Ground state of 19 particles with the Riesz repulsion 1/r² on a prolate spheroid

19 identical classical particles lie on the spheroid ρ² + (z/2)² = 1 (ρ is the distance from the z axis). Each of the 171 pairs adds v = 1/r², with r the straight-line distance. Enclose the lowest energy E₀ over all configurations.

Bounds are rounded outwards (lower ones down, upper ones up) after allowing for numerical error, which can move even a round value. Gaps come from the printed bounds, and shares of the gap are rounded so that they add up.

The tangent in r² at r = 2.91 gives v ≥ 0.23618 − 0.013946r² (rounded outwards). All points lie in a ball of squared radius 4, so Σ_pairs r² ≤ 1444, and E₀ ≥ 20.2. A regular 19-gon at ρ = 1 has the distances 0.329, 0.649, 0.952, 1.228, 1.471, 1.674, 1.832, 1.939, 1.993. Unrounded, they give v = 9.228, 2.371, 1.104, 0.6627, 0.4619, 0.3567, 0.2981, 0.2660, 0.2517, so E₀ ≤ 286.

The best of 600 numerical descents (point group C2), with its particles grouped by place on the meridian, and with distances and energies from the unrounded positions:
particles | ρ | z | azimuths φ (°) | nearest r | Σv within
1 | 0.122 | 1.985 | 206 | 0.868 | 0
4 | 0.64 to 0.79 | 1.22 to 1.54 | 0 90 176 264 | 0.87 to 1.06 | 4.533
4 | 0.94 to 0.98 | 0.38 to 0.66 | 44 127 211 332 | 1.01 to 1.09 | 2.850
1 | 1 | 0 | 283 | 1.041 | 0
4 | 0.94 to 0.98 | −0.66 to −0.38 | 80 162 234 355 | 1.01 to 1.09 | 2.850
4 | 0.64 to 0.79 | −1.54 to −1.22 | 30 116 206 302 | 0.87 to 1.06 | 4.533
1 | 0.122 | −1.985 | 0 | 0.868 | 0
Pairs between rows add 54.820. The total, verified and rounded up, gives E₀ ≤ 69.59.

Let K(x, x′) = Σ_m K_m(s, s′) cos m(φ − φ′), s being the place on the meridian. If each K_m is a positive semidefinite form in a few functions of s, then Σ_ij K, with i = j included, is a sum of squares. Subtracting it and sharing the one-body terms among the pairs gives E₀ ≥ 171 min [v − 2K(x, x′) + W(x) + W(x′)] with W = −K(x, x)/18. With functions adapted to the trial configuration above, a semidefinite program picks K at sampled positions, and the minimum is then bounded rigorously on small cells that cover all positions. Its dual, the relaxed optimum, is a pair distribution that no configuration need have. The table gives its (uncertified) particle count and mean z in zones cut midway between the rows above. Gaps are relative to 19a|v′(a)| = 37.3, with a = 1.01 the median nearest distance.
functions for m = 0, 1, … | relaxed optimum | lower bound | gap | seconds
5 2 1 | 0.26 at 2, 5.01 at 1.55, 2.02 at 0.32, 4.53 at ≈0, 1.88 at −0.33, 5.03 at −1.54, 0.27 at −1.99 | 54.2 | 41% | 4.2
7 4 3 1 | 1.54 at 1.92, 3.09 at 1.23, 3.57 at 0.75, 2.73 at −0.01, 3.26 at −0.76, 3.28 at −1.22, 1.53 at −1.91 | 64.66 | 13% | 4.6
9 7 5 4 2 | 1 at 1.99, 4.73 at 1.25, 3.06 at 0.42, 1.48 at −0.01, 3.09 at −0.44, 4.65 at −1.26, 0.99 at −1.99 | 68.95 | 1.7% | 5.4
13 10 9 7 6 4 2 | 0.96 at 1.99, 3.96 at 1.36, 4.35 at 0.48, 0.49 at −0.01, 4.35 at −0.48, 3.93 at −1.36, 0.96 at −1.99 | 69.25 | 0.91% | 6.8
13 12 12 11 10 8 7 5 3 1 | 0.96 at 1.99, 3.9 at 1.37, 4.35 at 0.49, 0.61 at −0.01, 4.32 at −0.49, 3.91 at −1.37, 0.95 at −1.99 | 69.31 | 0.75% | 13

Of the best kernel's gap of 0.28 (with shares from unrounded values), 31% is the trial's Σ_ij K, led by m = 2 (10%), m = 1 (8%), m = 3 (6%) and m = 5 (5%). Passing from sampled positions to whole cells loses 23%, and the rest is pairs above the minimum.

The number n of particles with |z| < 2 cos(11π/32) ≈ 0.943 is 9 in the trial and 9.28 in the best kernel's relaxed optimum. Once n is fixed, pairs with two, one or no particles there can have separate minima. For n = 9 a new kernel gives 36 × 0.40521 + 90 × 0.4053 + 45 × 0.4055 ≥ 69.31. One more kernel is made for n = 0 to 8 together and one for n = 10 to 19 together (35 s in all), and each n takes the best bound from any kernel, the earlier ones included:
n | E, at least
0 to 1 | 69.60
2 | 69.56
3 | 69.52
4 | 69.48
5 | 69.44
6 | 69.40
7 | 69.36
8 | 69.32
9 to 10 | 69.31
11 | 69.33
12 | 69.34
13 | 69.36
14 | 69.37
15 | 69.38
16 | 69.40
17 | 69.41
18 | 69.42
19 | 69.43
Bounds above 69.59 rule out all but n = 2 to 19 for a ground state. In all, 69.31 ≤ E₀ ≤ 69.59, a gap of 0.75% against the tangent's 132%.